A moment hierarchy for spins 1/2 on a polyhedron of 8 triangles and 6 hexagons

All 18 sites have spin s = 1/2. H = Σ J Sᵢ·Sⱼ over 30 bonds:
J = 1 on the path 1–2–…–18, 1–17, 1–18, 2–9, 3–9, 4–16, 5–16, 6–8, 7–14, 8–10, 10–12, 11–18, 13–15, 15–17
It has 262,144 states and 12 site symmetries. Enclose its ground-state energy E₀.

Bounds are rounded outwards (lower ones down, upper ones up). Gaps and percentages come from the printed bounds.

Luttinger–Tisza. The matrix J has det(x − J) = x(x + 2)⁵(x² − x − 3)²(x² − 2x − 2)(x² − x − 1)²(x² − 4x + 2). Its lowest eigenvalue is −2 (5-fold), so J + μ ⪰ 0 for μ = 2. Then H + ½Σ μSᵢ² is a sum of squares, and E₀ ≥ −½Σ μ s(s+1) = −½(18×2×0.75) ≥ −13.5000. With s² instead, unentangled states have ⟨H⟩ ≥ −4.5000.

Or split H into solvable pieces and their symmetry images, and add up the minima. S(A) sums the spins on the sites A:
  0.5 S(1,17,18)² ≥ 0.5×(1/2)×(3/2) = 0.375; likewise S(2,3,9)², S(4,5,16)², S(6,7,8)², S(10,11,12)² and S(13,14,15)²
  0.5 S(8,9,10)² ≥ 0.5×(1/2)×(3/2) = 0.375; likewise S(15,16,17)²
  S₁·S₂ ≥ −(1/2)×(1/2 + 1) = −0.75; likewise S₃·S₄, S₅·S₆, S₇·S₁₄, S₁₁·S₁₈ and S₁₂·S₁₃
Subtract the squares' s(s+1) terms, 12×0.75 = 9. So E₀ ≥ 6×0.375 + 2×0.375 − 6×0.75 − 9 = −10.5. Luttinger–Tisza's optimum would make 0.5 S(1,17,18)² ≈ 0.00, below its minimum.

Singlets on 1–17, 2–9, 3–4, 5–16, 6–8, 7–14, 10–12, 11–18, 13–15 give E₀ ≤ −9×0.75 = −6.75.

Matrix-product states of spin 0 keeping 10, 30, 100 and 120 multiplets (2 s) certify E₀ ≤ −8.1573, −8.2211, −8.2228 and −8.2228. From below, minimize ⟨H⟩ over moments that obey ⟨O†O⟩ ≥ 0 for O in a growing span of operators, and two commutator conditions that any ground state meets. Quadratics are Sᵢ·Sⱼ, Sᵢ×Sⱼ and the symmetric traceless tensors SᵢᵃSⱼᵇ. Gaps are relative to the best trial energy, −8.2228:
  the identity and the 18 spins, which is Luttinger–Tisza with the best μ (18 moments, <0.1 s): E₀ ≥ −13.5000, gap 64%
  + quadratics on the 30 bonds (135 moments, 0.1 s): E₀ ≥ −9.0661, gap 10%
  + quadratics on 78 pairs within distance 2 (551 moments, 0.8 s): E₀ ≥ −8.8084, gap 7.1%
  + quadratics on all 153 pairs (842 moments, 2 s): E₀ ≥ −8.5926, gap 4.5%
  + ⟨[H, Sᵢ·Sⱼ×Sₖ]⟩ = 0 (842 moments, 3 s): E₀ ≥ −8.5655, gap 4.2%
  + ⟨[O†, [H, O]]⟩ ≥ 0 (842 moments, 10 s): E₀ ≥ −8.5467, gap 3.9%
  + Sᵢ(Sⱼ·Sₖ) and Sᵢ·Sⱼ×Sₖ on connected sites (2149 moments, 19 s): E₀ ≥ −8.3342, gap 1.4%
So −0.46302 ≤ E₀/18 ≤ −0.45682. Entanglement gains at least −4.5 + 8.2228 = 3.7228, and the enclosure's width, 0.1114, is 3.0% of that.

The quadratics gain 4.9074 in reaching −8.5926. That bound falls to −8.6962 (2% of the gain lost) without Sᵢ·Sⱼ, falls to −8.7155 (3% of the gain lost) without Sᵢ×Sⱼ and falls to −8.6387 (under 1% of the gain lost) without the tensors.

Uncertified mean ⟨Sᵢ·Sⱼ⟩ in the last relaxation (trial state in brackets), for 78 of the 153 pairs:
  distance 1: −0.566 (−0.571) on 6 pairs like 1–2, −0.256 (−0.259) on 12 pairs like 1–17, −0.092 (−0.072) on 6 pairs like 1–18, −0.220 (−0.208) on 6 pairs like 8–9
  distance 2: 0.051 (0.040) on 12 pairs like 1–3, 0.132 (0.139) on 12 pairs like 1–9, 0.082 (0.089) on 12 pairs like 1–15
  distance 3: −0.060 (−0.049) on 6 pairs like 1–4
  distance 4: −0.008 (−0.017) on 6 pairs like 1–6
The pieces' gap of 28% arises as the trial state's unrounded correlations give 0.5 S(1,17,18)² ≈ 0.53 against 0.375, 0.5 S(8,9,10)² ≈ 0.50 against 0.375 and S₁·S₂ ≈ −0.57 against −0.75.

With ⟨H⟩ at most the trial energy, quadratics and commutators certify that in any ground state ⟨Sᵢ·Sⱼ⟩, averaged over the 6 pairs like 1–18, is in [−0.336, 0.029], which leaves its sign open. Likewise S(S+1) ≤ 3, so the total spin is at most 1.